Beyond T2 with three-electron density matrices: dinitrogen trioxide (N₂O₃) with N2–O2 at 1.4 Å, (8e, 7o)

The model geometry is planar Cs, with these bond lengths in Å: N1–O1 1.16; N1–N2 1.65; N2–O2 1.18; N2–O3 1.18. Angles: O2–N2–N1 112°, O3–N2–N1 114°, O1–N1–N2 109°. Dihedral: O2–N2–N1–O1 0°. From there N2–O2 is set to 1.4 Å, the pieces moving rigidly. H is the Coulomb Hamiltonian of 8 electrons in the 7 natural orbitals of a ¹A′ CASSCF/cc-pVDZ solution, with 15 inner orbitals (15 a′) kept full. This finite model is defined by its integrals in double precision, and its lower bounds say nothing about the continuum.

Orbitals (Cs labels; main atomic weights):
1 (a″): π(N2–O2, N2–O3); N2 2p 56%, O3 2p 28%
2 (a′): σ(N2–O2); O2 2p 51%, N2 2p 31%
3 (a″): π(N1–O1); O1 2p 55%, N1 2p 42%
4 (a″): nonbonding π; O2 2p 60%, O3 2p 38%
5 (a″): π*(N2–O2, N2–O3); N2 2p 36%, O3 2p 29%, O2 2p 23%
6 (a″): π*(N1–O1); N1 2p 51%, O1 2p 38%
7 (a′): σ*(N2–O2); O2 2p 45%, N2 2p 26%

The determinant Φ with occupations |2222000⟩ lies at −333.2019 hartree. E is H's lowest singlet eigenvalue, in millihartree (mEh) from there, and −E will be called the correlation energy. How much of the gap that the two-electron conditions leave do the four three-electron conditions close, and which of them matter?

Energy bounds are rounded outwards (lower ones down, upper ones up). The gaps and percentages that follow come from the printed numbers.

⟨H⟩ is linear in the one- and two-electron density matrices (the moments), so its minimum under conditions that every state obeys is a lower bound, here certified in interval arithmetic. The minimizing moments are called the optimum. With annihilators a, occupations n = a†a and their total N, ⟨B†B⟩ ≥ 0 for any linear combination B of monomials aa (D), a†a† (Q) or a†a (G). For aaa (T1) or a†aa (T2), the three-electron terms cancel in ⟨B†B + BB†⟩ ≥ 0. The moments are spin-invariant, and obey the sum rules ⟨X(N − 8)⟩ = ⟨XS_z⟩ = 0 for X = 1 or a†a.

Full CI (260 ¹A′ functions) gives a state Ψ with the leading weights |2222000⟩ 0.854, |2220200⟩ 0.043, |2202020⟩ 0.036, |2121101⟩ 0.012, |2022002⟩ 0.011, |2202110⟩ 0.0097. Ψ proves E ≤ −170.1496 and is numerically exact, so a lower bound's gap to that is its own slack. With two-electron moments alone:
conditions | E ≥ | gap | gap over −E | seconds
DQG | −178.15 | 8.0004 | 4.7% | 0.2
DQG+T1 | −173.36 | 3.2104 | 1.9% | 0.4
DQG+T1+T2 | −170.969 | 0.8194 | 0.48% | 2.9

T1 and T2 each ask only that a sum of two squares be positive. With three-electron moments as further unknowns, each square can be held positive alone: ⟨B†B⟩ ≥ 0 for B of type aaa (D3) and a†a†a† (Q3), which add up to T1, and a†aa (E3) and a†a†a (F3), which add up to T2. The sum rules, now also with X = a†a†aa, tie the 56 electron triples to the 28 pairs. The unknowns grow from 365 to 3,903, and the new conditions are matrices of these sizes, by spatial symmetry.
operators | a′ | a″
D3, Q3, spin 1/2 | 52 | 60
D3, Q3, spin 3/2 | 20 | 15
E3, F3, spin 1/2 | 158 | 185
E3, F3, spin 3/2 | 72 | 75

Each line below adds some of them to DQG+T1+T2. An eigenvalue is the least value of a condition's mean square over B with coefficients of norm 1, and the last column has those below −10⁻⁵ of the conditions left out, at the optimum found. That optimum is uncertified. Its three-electron moments do not enter ⟨H⟩ and need not be unique, so one violated inequality can sometimes be mended at no cost, even where the whole condition cannot.
added | E ≥ | gap over −E | share of the DQG+T1+T2 gap closed | seconds | eigenvalues
D3 and Q3 | −170.968 | 0.48% | 0.1% | 72 | E3 −0.0063, F3 −0.0057
E3 | −170.2361 | 0.051% | 89% | 87 | Q3 −0.00084, F3 −0.0012
F3 | −170.1618 | 0.0072% | 99% | 76 | D3 −0.00011, E3 −0.00020
E3 and F3 | −170.1548 | 0.0031% | 99.4% | 90 | –
all four | −170.1543 | 0.0028% | 99.4% | 92 | –

With D3 and Q3, the optimum violates E3, for example on orbitals 2 [σ(N2–O2)], 3 [π(N1–O1)], 5 [π*(N2–O2, N2–O3)] and 7 [σ*(N2–O2)]. Take B₁ = a†₅↓a₇↑a₅↑, B₂ = a†₂↓a₇↑a₂↑ and B₃ = a†₃↓a₇↑a₃↑.
rounded mean of | Ψ | optimum
B₁†B₁ = n₅↑(1−n₅↓)n₇↑ = n₅↑n₇↑ − n₅↑n₅↓n₇↑ | 0.00348 | 0.00392
B₂†B₂ = n₂↑(1−n₂↓)n₇↑ | 0.00066 | 0.00076
B₃†B₃ = n₃↑(1−n₃↓)n₇↑ | 0.00006 | 0.00015
B₁†B₂ = n₇↑a†₂↓a†₅↑a₅↓a₂↑ | 0.00135 | 0.00145
B₁†B₃ = n₇↑a†₃↓a†₅↑a₅↓a₃↑ | −0.00001 | 0.00011
B₂†B₃ = n₇↑a†₂↑a†₃↓a₃↑a₂↓ | 0.00000 | −0.00035
For B = B₁ − 2B₂ − 2B₃, the last column gives ⟨B†B⟩ = 0.00392 + 4×0.00076 + 4×0.00015 − 4×0.00145 − 4×0.00011 − 8×0.00035 = −0.00148, against 0.00100 in Ψ. T2 lets this pass, because the optimum's ⟨BB†⟩ is about 0.017, which makes up for it. Imposing this 3×3 block alone gains next to nothing.

With E3, the optimum violates F3, for example on orbitals 1 [π(N2–O2, N2–O3)], 3 [π(N1–O1)] and 4 [nonbonding π]. Take B₁ = a†₁↑a†₃↑a₄↓ and B₂ = a†₁↑a†₄↑a₃↓.
rounded mean of | Ψ | optimum
B₁†B₁ = (1−n₁↑)(1−n₃↑)n₄↓ = n₄↓ − n₁↑n₄↓ − n₃↑n₄↓ + n₁↑n₃↑n₄↓ | 0.00069 | 0.00060
B₂†B₂ = (1−n₁↑)n₃↓(1−n₄↑) | 0.00004 | −0.00003
B₁†B₂ = −(1−n₁↑)a†₄↑a†₄↓a₃↓a₃↑ | −0.00002 | 0.00028
The last column's −0.00003 for B₂ is already impossible, and the cross term makes it worse. For B = B₁ − 2B₂, ⟨B†B⟩ = 0.00060 − 4×0.00003 − 4×0.00028 = −0.00064, against 0.00093 in Ψ. T2 lets this pass, because the optimum's ⟨BB†⟩ is about 0.26, which makes up for it. Imposing this 2×2 block alone gains next to nothing.

The optima can be compared with Ψ. In this selection, n with no arrow counts both spins, and S is an orbital's spin.
rounded mean of | Ψ | all four | DQG+T1+T2 | DQG
n₁ | 1.973 | 1.973 | 1.972 | 1.964
n₂ | 1.948 | 1.948 | 1.946 | 1.940
n₃ | 1.896 | 1.896 | 1.896 | 1.894
n₄ | 1.877 | 1.877 | 1.876 | 1.867
n₅ | 0.154 | 0.154 | 0.155 | 0.168
n₆ | 0.100 | 0.100 | 0.101 | 0.107
n₇ | 0.053 | 0.053 | 0.055 | 0.061
a†₅↑a†₅↓a₄↓a₄↑ | −0.206 | −0.206 | −0.205 | −0.211
a†₆↑a†₆↓a₃↓a₃↑ | −0.194 | −0.194 | −0.194 | −0.195
a†₇↑a†₇↓a₂↓a₂↑ | −0.110 | −0.110 | −0.113 | −0.119
S₂·S₇ | −0.017 | −0.017 | −0.017 | −0.019
S₅·S₆ | −0.012 | −0.012 | −0.012 | −0.013

So −170.1543 ≤ E ≤ −170.1496. The three-electron conditions divide the gap by about 0.8194/0.0047 = 174, for 32 times the run time.